Free energy of the spin-½ XYZ model on the Lieb lattice with two types of bond at T = 8

The infinite Lieb lattice has sites A, B and C in each cell (x,y). With a bare letter meaning cell 0, the bonds of type 1 are the translates of A–B and A–C; those of type 2 are the translates of A–B(−1,0) and A–C(0,−1). Each site has Pauli matrices X, Y, Z, and H is the sum of −XᵢXⱼ + 2 YᵢYⱼ − 3 ZᵢZⱼ over bonds of type 1 and −(1/2) XᵢXⱼ + YᵢYⱼ − (3/2) ZᵢZⱼ over bonds of type 2. Bound f = −T ln tr e^(−H/T) per site.

Bounds are rounded outwards (lower ones down, upper ones up). Gaps and their scale Δ come from the printed numbers, and Δ is rounded up.

Cover the lattice with copies of a tile of N sites. The product of their Gibbs states gives Nf ≤ −T ln tr e^(−H_tile/T) + ⟨cut bonds⟩ (Gibbs–Bogoliubov). For a lower bound, put bonds related by H's symmetries in one class, and divide each coupling in the tile by the share of its class that the tiles keep. H is then the mean of that tiling's symmetric images, and as f is concave in H, Nf is at least the scaled tile's free energy.

The tile 1 = A, 2 = B, 3 = C has these levels.
even number of ↓: on ↑↑↑, ↑↓↓, ↓↑↓, ↓↓↑, [−6, 0, −3, −3; 0, 6, 1, 1; −3, 1, 0, 0; −3, 1, 0, 0] gives −8.226, 0, 1.822, 6.404
odd number of ↓: on ↑↑↓, ↑↓↑, ↓↑↑, ↓↓↓, [0, 0, 1, −3; 0, 0, 1, −3; 1, 1, 6, 0; −3, −3, 0, −6] gives −8.226, 0, 1.822, 6.404
With them unrounded, the trace is 2e^(1.028273) + 2 + 2e^(−0.22779) + 2e^(−0.80048) ≈ 10.0833, and the cut bonds average zero, so f ≤ −6.1623. It lacks a class of bond, and so gives no lower bound.

These are the bounds from the tiles found to keep the most squared coupling, with times that leave out that search.
N | bonds kept | f ≥ | f ≤ | time
3 | 2 of 4 | – | −6.1623 | <0.01 s
6 | 5 of 8 | −6.7286 | −6.1960 | <0.01 s
9 | 8 of 12 | −6.5873 | −6.2073 | 0.1 s

Now order the sites by y, then x, then letter. Give each a shield, a few earlier sites, and let h be its bonds to earlier sites. By strong subadditivity, f is at least the mean over sites of ⟨h⟩ − T[S(site and shield) − S(shield)]. Each term alone is at least −T ln λmax(R), where R is e^(−h/T) traced over the site.
A has the earlier neighbours B(−1,0), C(0,−1), and R has eigenvalues 2.000, 2.087, 2.167, 2.215. Its shield then grows by C(1,−1), C(−1,0), C(2,−1).
B has the earlier neighbour A, and R = 2.251. Its shield then grows by C(1,−1), C(2,−1), C(3,−1), C(−1,0).
C has the earlier neighbour A, and R = 2.251. Its shield then grows by C(−1,0), C(−2,0), B, C(1,−1).
So −(8/3) ln(2.215 × 2.251 × 2.251) gives f ≥ −6.45. The Markov entropy decomposition instead minimizes that mean over density matrices that agree wherever their images under H's symmetries overlap, with shields grown to k sites. Its gap to the best tiling's f ≤ −6.2073 is given relative to Δ = 0.770, the most that the best lower bound lets f lie below −T ln 2.
k | unknown averages | f ≥ | gap/Δ | time
1 | 9 | −6.3984 | 25% | 0.1 s
2 | 18 | −6.3342 | 16% | 0.1 s
3 | 93 | −6.3283 | 16% | 0.1 s
4 | 366 | −6.3143 | 14% | 0.5 s
5 | 1488 | −6.3142 | 14% | 6 s

These are some uncertified averages in the density matrices that attain those bounds, with a dash where none of them holds the sites.
average | k = 1 | k = 2 | k = 5
⟨XX⟩ on A, B | 0.210 | 0.206 | 0.195
⟨YY⟩ on A, B | −0.286 | −0.282 | −0.270
⟨ZZ⟩ on A, B | 0.385 | 0.388 | 0.372
⟨XX⟩ on A, B(−1,0) | 0.074 | 0.084 | 0.084
⟨YY⟩ on A, B(−1,0) | −0.129 | −0.135 | −0.133
⟨ZZ⟩ on A, B(−1,0) | 0.331 | 0.211 | 0.191
⟨ZZ⟩ on B(−1,0), C(0,−1) | 0.823 | 0.145 | 0.034
⟨ZZ⟩ on A, C(1,−1) | – | 0.325 | 0.013
⟨ZZ⟩ on C, C(−1,0) | – | 0 | 0.011

For comparison, the high-temperature series −T ln 2 − (35/6)T⁻¹ − (9/2)T⁻² + (1421/72)T⁻³ is no bound. It is set beside the bounds on f here.
T | k = 3 ≥ | tiles ≤ | series
32 | −22.368 | −22.342 | −22.367
16 | −11.471 | −11.418 | −11.468
8 | −6.329 | −6.207 | −6.306
4 | −4.358 | −4.015 | −4.204
2 | −4.192 | −3.301 | −2.961